An electron outside a charged metal sphere

The sphere has radius a = 15 and charge 2, and the electron has ℓ = 8. At height z, with the centrifugal term included, v = 0.25/z − 0.25/(z + 30) − 43.5/(z + 15)² + 2/(z + 15). In atomic units H = −½ d²/dz² + V on the continuum z > 0, with a hard wall at 0 and V = −v. Enclose E, the lowest level.

Bounds are rounded outwards (lower ones down, upper ones up). Gaps and percentages come from the printed numbers.

Near 0, v ≈ 0.25/z − 41/600, and far out v ≈ 2/(z + 15) − 36/(z + 15)² + 1687.5/(z + 15)⁴.

The positive function ψ = z (z + 1.8)^(−0.612) exp(−0.03z) has
  Hψ/ψ = V − 0.00045 + 0.37/z − 0.35836/(z + 1.8) − 0.493272/(z + 1.8)².
Interval arithmetic shows that this exceeds −0.0287 everywhere, so by Barta's theorem E does too.
Some values, each from the unrounded v:
z | z·v | V | Hψ/ψ
0.6 | 0.215 | −0.358 | 0.0233
2 | 0.169 | −0.0843 | −0.0282
5 | 0.171 | −0.0341 | −0.0239
10 | 0.292 | −0.0292 | −0.0265
20 | 0.583 | −0.0291 | −0.0286
30 | 0.814 | −0.0271 | −0.0270
50 | 1.12 | −0.0223 | −0.0225
100 | 1.47 | −0.0147 | −0.0150

Temple's E ≥ ⟨H⟩ − variance/(ρ − ⟨H⟩) needs a floor ρ under all but one level. Counting nodes in a staircase below V gives ρ = −0.0225. The trial φ = z (1 − 0.173z)exp(−0.077z) has Hφ = z (0.0136435 + 0.0005128585z)exp(−0.077z) + (V + 0.25/z)φ, so ⟨H⟩ ≈ 0.00120 − 0.02571 = −0.02451, the first term being kinetic, with variance 1.27e-5. Subtracting 1.27e-5/0.00201 gives E ≥ −0.0309.

Lehmann's and Ritz's bounds from z (1 + (α − 0.25)z)exp(−αz), with a geometric sequence of α chosen afresh in each row. The moments (uncertified) are Ritz's, and the variance is that of the mixture with the highest Temple bound. Gaps are relative to the binding at the best upper bound.
functions | first α | ratio | ⟨z⟩ | ⟨v⟩ | variance | lower | upper | gap/binding | seconds, given the α
1 | 0.077 | – | 35.7 | 0.0257 | 1.3e-5 | −0.0309 | −0.0245 | 0.24 | 0.01
2 | 0.12 | 2 | 21.4 | 0.0295 | 2.2e-6 | −0.02727 | −0.02678 | 0.018 | 0.01
3 | 0.12 | 2 | 20.7 | 0.0295 | 2.3e-7 | −0.026879 | −0.026830 | 0.0018 | 0.02
5 | 0.09 | 1.5 | 19.6 | 0.0298 | 8.3e-9 | −0.0268640 | −0.0268620 | 7.4e-5 | 0.03
8 | 0.08 | 1.3 | 19.6 | 0.0298 | 3.2e-10 | −0.026862379 | −0.026862316 | 2.3e-6 | 0.04
12 | 0.09 | 1.2 | 19.6 | 0.0298 | 2.4e-13 | −0.026862331404 | −0.026862331349 | 2.0e-9 | 0.06

So −0.026862331404 ≤ E ≤ −0.026862331349. Half of the variance comes from z < 4.5 with one function, and from z < 81 with 12. Relative to the binding energy, the earlier lower bound falls short of the best upper one by 6.8% (Barta). The state is bound by about 731 meV, 1.0 nm above the wall on average.

Varying a:
a | lower | upper
5.25 | −0.024732 | −0.024731
10.5 | −0.025082 | −0.025078
15 | −0.026863 | −0.026862
21 | −0.035898 | −0.035897
42 | −0.045251 | −0.045250